Two qubits with antisymmetric exchange, and one mode with bond coupling

With Pauli matrices X, Y, Z and an untruncated oscillator a, in units of a's quantum,
H = 1.5(Z₁ + Z₂) + 0.5(X₁Z₂ − Z₁X₂) + a†a + 0.25(X₁Z₂ − Z₁X₂)(a + a†).
Bound the ground energy E from below, by sums of squares and by constraints on the ground state's moments.

Bounds are rounded outwards (lower ones down, upper ones up). Gaps and percentages come from the printed numbers.

H is real. A Ritz state with up to 6 quanta gives E ≤ −3.21791158, which is S ≈ 0.0556 below the uncoupled level at −3.1623. Dropping the square A†A with A = 0.25(X₁Z₂ − Z₁X₂) + a leaves −0.125 + 1.5(Z₁ + Z₂) + 0.5(X₁Z₂ − Z₁X₂) + 0.125Y₁Y₂, so E ≥ −3.3027, a gap of 1.5 S.

Any other squares A†A may be dropped too, if what remains acts on the qubits alone. Letting A combine a, a† and qubit operators of the same symmetry gives −3.21815, closing 99.7% of that gap. No single further pair of terms, a Pauli operator times a lowering and a raising operator, gains much.

Pruned and rounded, such a certificate is H = R + Σ Qᵢⱼvᵢ†vⱼ, with Q positive semidefinite and given by its lower triangle:
v = (Z₂, X₁Z₂, iY₁Z₂, Z₁X₂, iZ₁Y₂, a, a†),
Q = [0.17; −0.246, 0.424; 0.236, −0.387, 0.36; 0.191, −0.341, 0.309, 0.28; −0.244, 0.401, −0.372, −0.321, 0.386; 0.059, 0.158, −0.086, −0.178, 0.089, 0.978; −0.059, 0.092, −0.086, −0.072, 0.089, 0, 0.022].
Expanding reproduces H's terms with oscillators, here up to adjoints:
X₁Z₂a: 0.158 + 0.092 = 0.25
Z₁X₂a: −0.178 − 0.072 = −0.25
a†a: 0.978 + 0.022 = 1
Z₂a: 0.059 − 0.059 = 0
iY₁Z₂a: 0.086 − 0.086 = 0
iZ₁Y₂a: −0.089 + 0.089 = 0
What remains is R = −1.642 + 0.492X₁ + 0.726Z₁ + 0.858Z₂ + 0.744X₁X₂ + 0.5X₁Z₂ + 0.682Y₁Y₂ − 0.012Z₁X₂, whose lowest eigenvalue gives E ≥ −3.228. This short version closes 88% of the first gap.

Allowing every A that is linear in the oscillator is the same as minimizing ⟨H⟩ over moments of degree 2 with all ⟨A†A⟩ ≥ 0, and gives −3.21791162. An eigenstate also has ⟨[H, O]⟩ = 0.
A ground state has ⟨O†[H, O]⟩ ≥ 0 as well, since O cannot lower its energy. One case limits the fourth moment:
O = a²: ⟨0.5(X₁Z₂a†²a − Z₁X₂a†²a) + 2a†²a²⟩ ≤ 0.

In the table O runs over the products whose commutator fits the degree, and ⟨Oᵢ†[H, Oⱼ]⟩ is a positive matrix. A row keeps the bound from a subset of its constraints if that came out higher.
constraints | moments | lower bound | gap/S | time
degree 2: squares | 51 | −3.21791162 | 7.2e-7 | 10 ms
and [H, O] | 51 | −3.21791160 | 3.6e-7 | 10 ms
and O†[H, O] | 51 | −3.21791160* | 3.6e-7 | 30 ms
degree 4: squares alone | 125 | −3.21791162 | 7.2e-7 | 20 ms
and O†[H, O] for O = a² | 125 | −3.21791160 | 3.6e-7 | 30 ms
and [H, O] | 125 | −3.21791160* | 3.6e-7 | 30 ms
and O†[H, O] | 125 | −3.21791159* | 1.8e-7 | 0.1 s
*Proved, but the solver was too inaccurate to tell whether these constraints give more.
Squares of degree 4 alone gain nothing, as their quartic terms cannot cancel. The solver's residuals are bounded with the ground state's ‖aᵏψ‖ ≤ 0.5ᵏ, which follows from taking those powers for O. Maximizing ⟨H⟩ under the last row's constraints gives E ≤ −3.2179115 with no trial state.

With ⟨H⟩ held below the Ritz bound, the sixth row encloses these moments of the equal mixture of ground states:
moment | first row's optimum (uncertified) | proved
⟨Z₁⟩ | −0.927 | [−0.9270, −0.9269]
⟨Z₂⟩ | −0.927 | [−0.9270, −0.9269]
⟨X₁Z₂⟩ | −0.357 | [−0.3573, −0.3572]
⟨Z₁X₂⟩ | 0.357 | [0.3572, 0.3573]
⟨X₁Z₂a⟩ | −0.119 | [−0.1191, −0.1190]
⟨Z₁X₂a⟩ | 0.119 | [0.1190, 0.1191]
⟨a²⟩ | 0.060 | [0.0595, 0.0596]
⟨a†a⟩ | 0.039 | [0.0392, 0.0393]